Ising model on the Shastry–Sutherland lattice, with J₁, J₂, J₃, J₅, J₆ and J₈

The infinite Shastry–Sutherland lattice has sites (1,−2), (−2,−1), (2,1), (−1,2), repeated with periods (6,0) and (0,6), with metric R² = x² + y². Each site has a spin σ = ±1, and H = Σ J σᵢσⱼ, counting each pair once, with couplings labelled by symmetry class.

class | R² | example | pairs per site
1 | 8 | (4,−1) to (2,1) | 1/2
2 | 10 | (2,1) to (−1,2) | 2
3 | 20 | (−2,−1) to (2,1) | 1
5 | 34 | (1,−2) to (−4,1) | 2
6 | 36 | (−4,1) to (2,1) | 2
8 | 68 | (4,−1) to (−4,1) | 1

Bound the ground-state energy per site, E₀, for (J₁, J₂, J₃, J₅, J₆, J₈) = (10, 8, 4, 2, 2, 3), (12, −5, 11, −12, 12, −7), (5, −3, −1, 1, 1, 1) and (−10, −9, −7, 8, 2, 8).

With spatial averages C = ⟨σᵢσⱼ⟩, the energy per site is E = (1/2)J₁C₁ + 2J₂C₂ + J₃C₃ + 2J₅C₅ + 2J₆C₆ + J₈C₈. An inequality that holds in every state of a small cluster can be averaged over all the cluster's symmetry images. That makes it a linear constraint on these moments in any configuration, periodic or not. Below, a, b, c, … are the values on a cluster's sites, in order, and brackets give the classes of their pairs. Each step adds a constraint that the last optimum violates, and minimizes E again. The steps were picked from a wider search, with the final certificate known.

For (10, 8, 4, 2, 2, 3), E = 5C₁ + 16C₂ + 4C₃ + 4C₅ + 4C₆ + 3C₈. Term by term, E ≥ −36 at the moments (C₁, C₂, C₃, C₅, C₆, C₈) = (−1, −1, −1, −1, −1, −1).
On the triangle a (2,1), b (−1,2), c (1,4) [bc in class 1; ab, ac in 2], ⟨(a+b+c)²⟩ = 3 + 2C₁ + 4C₂ ≥ 1, as the sum is odd, so L₁ = 1 + C₁ + 2C₂ ≥ 0. It was −2 at the last optimum; now linear programming gives E ≥ −26 at (1, −1, −1, −1, −1, −1).
On the triangle a (1,−2), b (2,1), c (1,4) [ab, bc in 2; ac in 6], (a+b+c)² ≥ 1 gives L₂ = 1 + 2C₂ + C₆ ≥ 0. It was −2; now E ≥ −20 at (−1, 0, −1, −1, −1, −1).
On a (1,−2), b (4,−1), c (−4,1), d (2,1), e (−1,2) [bd in 1; ab, ad, ce, de in 2; ae in 3; ac, be in 5; cd in 6; bc in 8], ⟨(a+b+c+d+e)²⟩ = 5 + 2C₁ + 8C₂ + 2C₃ + 4C₅ + 2C₆ + 2C₈ ≥ 1, so L₃ = 2 + C₁ + 4C₂ + C₃ + 2C₅ + C₆ + C₈ ≥ 0. It was −4; now E ≥ −12 at (−1, 0, −1, 1, −1, −1).
On (4,−1), (−4,1), (1,4) [ac, bc in 5; ab in 8], (a+b−c)² ≥ 1 gives L₄ = 1 − 2C₅ + C₈ ≥ 0. It was −2; now E ≥ −11 at (−1, 0, −1, 1/2, −1, 0).
On a (1,−2), b (−2,−1), c (2,1), d (−1,2), e (1,4) [de in 1; ab, ac, bd, cd, ce in 2; ad, bc in 3; be in 5; ae in 6], ⟨(a+b+c+d+e)²⟩ = 5 + 2C₁ + 10C₂ + 4C₃ + 2C₅ + 2C₆ ≥ 1, so L₅ = 2 + C₁ + 5C₂ + 2C₃ + C₅ + C₆ ≥ 0. It was −3/2; now E ≥ −68/7 at (−1, 0, −1/7, 2/7, −1, −3/7).
On a (−1,−4), b (1,−2), c (2,1), d (−1,2), e (1,4) [ab, de in 1; bc, cd, ce in 2; bd in 3; ac in 5; ad, be in 6; ae in 8], ⟨(a+b+c+d+e)²⟩ = 5 + 4C₁ + 6C₂ + 2C₃ + 2C₅ + 4C₆ + 2C₈ ≥ 1, so L₆ = 2 + 2C₁ + 3C₂ + C₃ + C₅ + 2C₆ + C₈ ≥ 0. It was −16/7; now E ≥ −76/9 at (−1/9, −4/9, 1/9, 2/9, −1/9, −5/9).
The certificate is E + 76/9 = (11/9)L₁ + (2/9)L₂ + (17/9)L₃ + (5/9)L₄ + (7/9)L₅ + (5/9)L₆, in which no term is negative. From above, a search of periodic cells suggests σ = −1 only at (−2,−7), (10,−7), (−7,−4), (−1,−4), (5,−4), (−5,−2), (4,−1), (2,1), (8,1), (−7,2), (−1,2), (−2,5), (4,5), (10,5), (−4,7), (5,8), (1,10), (7,10), with periods (18,0), (0,18) (36-site cell). Per cell 10 of 18, 52 of 72, 16 of 36, 28 of 72, 40 of 72 and 28 of 36 pairs are antiparallel, which matches the optimum, so E₀ = −76/9.
Relative to the ordering energy (a uniformly random configuration’s energy minus this one’s), 76/9, the gap went 326%, 208%, 137%, 42%, 30%, 15%, 0, and dropping one constraint reopens it to 23% (L₁), 4.2% (L₂), 36% (L₃), 6.6% (L₄), 18% (L₅) or 15% (L₆). For general couplings the multipliers are (5J₁ + 8J₂ − 10J₃ − 4J₅ − 16J₆ − 4J₈)/18 on L₁, (4J₂ + 10J₆ − 2J₁ − 5J₃ − 2J₅ − 2J₈)/9 on L₂, (10J₂ + 22J₅ + 22J₈ − 5J₁ − 8J₃ − 20J₆)/36 on L₃, (2J₂ + 2J₃ + 8J₈ − J₁ − 10J₅ − 4J₆)/18 on L₄, (2J₂ + 20J₃ − J₁ − 10J₅ − 4J₆ − 10J₈)/36 on L₅ and (7J₁ − 14J₂ + 4J₃ − 2J₅ + 28J₆ − 2J₈)/36 on L₆. Varying J₃ alone, the proof holds for 13/5 ≤ J₃ ≤ 22/5. Above 22/5 the structure is beaten by σ = −1 only where x ≡ 1 mod 3 (4-site cell), with moments (−1, 0, −1, 0, 1, −1).

For (12, −5, 11, −12, 12, −7), E = 6C₁ − 10C₂ + 11C₃ − 24C₅ + 24C₆ − 7C₈. With L₁ to L₆, E ≥ −82 at (−1, 1, −1, 1, −1, 1).
On (1,−2), (−4,1), (1,4) [ab, bc in 5; ac in 6], (a−b+c)² ≥ 1 gives L₇ = 1 − 2C₅ + C₆ ≥ 0. It was −2; now E ≥ −58 at (−1, 1, −1, 0, −1, 1).
On (1,−2), (−1,2), (1,4) [bc in 1; ab in 3; ac in 6], (a+b+c)² ≥ 1 gives L₈ = 1 + C₁ + C₃ + C₆ ≥ 0. It was −2; now E ≥ −46 at (1, 1, −1, 0, −1, 1).
On the sites of L₂, (a−b+c)² ≥ 1 gives L₉ = 1 − 2C₂ + C₆ ≥ 0. It was −2; now E ≥ −36 at (1, 0, −1, 0, −1, 1).
On (4,−1), (−4,1), (2,1) [ac in 1; bc in 6; ab in 8], (b+c−a)² ≥ 1 gives L₁₀ = 1 − C₁ + C₆ − C₈ ≥ 0. It was −2; now E ≥ −35 at (0, 1/2, −1, 1/2, 0, 1).
On (−2,−1), (2,1), (1,4) [bc in 2; ab in 3; ac in 5], (a+b−c)² ≥ 1 gives L₁₁ = 1 − C₂ + C₃ − C₅ ≥ 0. It was −1; now E ≥ −32 at (−1/3, 1/3, −1/3, 1/3, −1/3, 1).
On a (1,−2), b (−2,−1), c (−4,1), d (2,1), e (1,4) [bc in 1; ab, ad, de in 2; bd in 3; ac, be, ce in 5; ae, cd in 6], ⟨(b+c+d−a−e)²⟩ = 5 + 2C₁ − 6C₂ + 2C₃ − 6C₅ + 4C₆ ≥ 1, so L₁₂ = 2 + C₁ − 3C₂ + C₃ − 3C₅ + 2C₆ ≥ 0. It was −4/3; now E ≥ −28 at (−1/7, −1/7, −5/7, 3/7, −1/7, 1).
On (−1,−4), (2,1), (1,4) [bc in 2; ab in 5; ac in 8], (b+c−a)² ≥ 1 gives L₁₃ = 1 + C₂ − C₅ − C₈ ≥ 0. It was −4/7; now E ≥ −80/3 at (1/9, −1/9, −7/9, 1/3, −1/3, 5/9).
The certificate is E + 80/3 = (14/3)L₇ + (20/3)L₈ + (14/3)L₁₀ + (1/3)L₁₁ + 4L₁₂ + (7/3)L₁₃. Take σ = −1 only at (4,−7), (−4,−5), (2,−5), (−1,−4), (1,−2), (7,−2), (10,−1), (2,1), (−7,2), (5,2), (−5,4), (−2,5), (10,5), (8,7), (−1,8), (5,8), (−5,10), (7,10), with periods (18,0), (0,18) (36-site cell). Per cell 8 of 18, 40 of 72, 32 of 36, 24 of 72, 48 of 72 and 8 of 36 pairs are antiparallel, which matches the optimum, so E₀ = −80/3.
Relative to the ordering energy, 80/3, the gap went 208%, 118%, 73%, 35%, 31%, 20%, 5.0%, 0, and dropping one constraint reopens it to 4.0% (L₇), 6.1% (L₈), 35% (L₁₀), 20% (L₁₂) or 5.0% (L₁₃). Dropping just L₁₁ costs nothing. The simpler choice of σ = −1 only where 3x − y ≡ 1, 11 mod 12 (8-site cell) has moments (−1, 0, 1, 0, −1, 1), so the certificate's nonzero term is L₁₁ = 2, and it lies (1/3)·2 = 2/3 above the lower bound.

For (5, −3, −1, 1, 1, 1), E = (5/2)C₁ − 6C₂ − C₃ + 2C₅ + 2C₆ + C₈. With L₁ to L₁₃, E ≥ −21/2 at (−1, 1, 1, −1, 1, −1).
On the sites of L₁, (b+c−a)² ≥ 1 gives L₁₄ = 1 + C₁ − 2C₂ ≥ 0. It was −2; now E ≥ −169/22 at (−5/11, 3/11, 1, −1, −5/11, −1).
On the sites of L₁₁, (a−b+c)² ≥ 1 gives L₁₅ = 1 − C₂ − C₃ + C₅ ≥ 0. It was −14/11; now E ≥ −47/8 at (−1/4, 3/8, −1/4, −7/8, −1/4, −1).
On the sites of L₇, (a+b+c)² ≥ 1 gives L₁₆ = 1 + 2C₅ + C₆ ≥ 0. It was −1; now E ≥ −23/4 at (−1/2, 1/4, 1/2, −1/4, −1/2, −1).
On the sites of L₁₀, (a+b+c)² ≥ 1 gives L₁₇ = 1 + C₁ + C₆ + C₈ ≥ 0. It was −1; now E ≥ −5 at (0, 1/2, 0, −1/2, 0, −1).
On the sites of L₄, (a+b+c)² ≥ 1 gives L₁₈ = 1 + 2C₅ + C₈ ≥ 0. It was −1; now E ≥ −29/6 at (−1/3, 1/3, 1/3, −1/3, −1/3, −1/3).
On a (−1,−4), b (4,−1), c (−4,1), d (2,1), e (1,4) [bd in 1; de in 2; ab, ac, ad, be, ce in 5; cd in 6; ae, bc in 8], ⟨(a+b+c+d+e)²⟩ = 5 + 2C₁ + 2C₂ + 10C₅ + 2C₆ + 4C₈ ≥ 1, so L₁₉ = 2 + C₁ + C₂ + 5C₅ + C₆ + 2C₈ ≥ 0. It was −2/3; now E ≥ −19/4 at (−1/2, 1/4, 1/2, −1/4, −1/2, 0).
The certificate is E + 19/4 = (15/16)L₉ + (13/8)L₁₄ + L₁₅ + (3/16)L₁₆ + (3/4)L₁₇ + (1/8)L₁₉. Take σ = −1 only where 2x − y ≡ 2, 3, 8, 16, 21, 22 mod 24 (16-site cell). Per cell 6 of 8, 12 of 32, 4 of 16, 20 of 32, 24 of 32 and 8 of 16 pairs are antiparallel, which matches the optimum, so E₀ = −19/4.
Relative to the ordering energy, 19/4, the gap went 121%, 62%, 24%, 21%, 5.3%, 1.8%, 0, and dropping one constraint reopens it to 16% (L₉), 58% (L₁₄), 11% (L₁₅), 1.8% (L₁₆), 16% (L₁₇) or 1.8% (L₁₉). As C₃ = 1/2 + (3/8)L₉ + (1/4)L₁₄ − L₁₅ − (1/8)L₁₆ − (1/2)L₁₇ + (1/4)L₁₉, any configuration within ε of E₀ has 1/2 − ε ≤ C₃ ≤ 1/2 + 2ε.

For (−10, −9, −7, 8, 2, 8), E = −5C₁ − 18C₂ − 7C₃ + 16C₅ + 4C₆ + 8C₈. With L₁ to L₁₉, E ≥ −27 at (1, 1, 0, 0, 1, −1).
On the sites of L₁₀, (a+b−c)² ≥ 1 gives L₂₀ = 1 − C₁ − C₆ + C₈ ≥ 0. It was −2; now E ≥ −24 at (1, 0, 1, 0, −1, −1).
On the sites of L₈, (a−b+c)² ≥ 1 gives L₂₁ = 1 − C₁ − C₃ + C₆ ≥ 0. It was −2; now E ≥ −22 at (1, 1/2, 0, −1/2, 0, 0).
On (4,−1), (2,1), (−1,2) [ab in 1; bc in 2; ac in 5], (a−b+c)² ≥ 1 gives L₂₂ = 1 − C₁ − C₂ + C₅ ≥ 0. It was −1; now E ≥ −150/7 at (3/7, 3/7, 3/7, −1/7, −1/7, −5/7).
On the sites of L₁₉, ⟨(a+b+c−d+e)²⟩ = 5 − 2C₁ − 2C₂ + 6C₅ − 2C₆ + 4C₈ ≥ 1, so L₂₃ = 2 − C₁ − C₂ + 3C₅ − C₆ + 2C₈ ≥ 0. It was −4/7; now E ≥ −178/9 at (1/9, 1/3, 5/9, −1/9, −1/3, −7/9).
The certificate is E + 178/9 = (43/9)L₉ + (44/9)L₁₅ + (2/3)L₁₇ + (1/18)L₁₉ + (19/9)L₂₁ + (65/18)L₂₃. Take σ = −1 only at (10,−7), (−4,−5), (−1,−4), (−5,−2), (1,−2), (−2,−1), (−4,1), (2,1), (−7,2), (−1,2), (−5,4), (7,4), (4,5), (10,5), (8,7), (−7,8), (5,8), (7,10), with periods (18,0), (0,18) (36-site cell). Per cell 8 of 18, 24 of 72, 8 of 36, 40 of 72, 48 of 72 and 32 of 36 pairs are antiparallel, which matches the optimum, so E₀ = −178/9.
Relative to the ordering energy, 178/9, the gap went 37%, 21%, 11%, 8.3%, 0, and dropping one constraint reopens it to 19% (L₉), 21% (L₁₅), 1.1% (L₁₇), 21% (L₂₁) or 8.3% (L₂₃). Dropping just L₁₉ costs nothing. As C₁ = 1/9 − (1/9)L₉ + (4/9)L₁₅ + (1/3)L₁₇ + (1/36)L₁₉ − (4/9)L₂₁ − (7/36)L₂₃, any configuration within ε of E₀ has 1/9 − (4/19)ε ≤ C₁ ≤ 1/9 + (1/2)ε.

The searches whose results were kept took 0.06 s, with candidate clusters and inequalities already listed.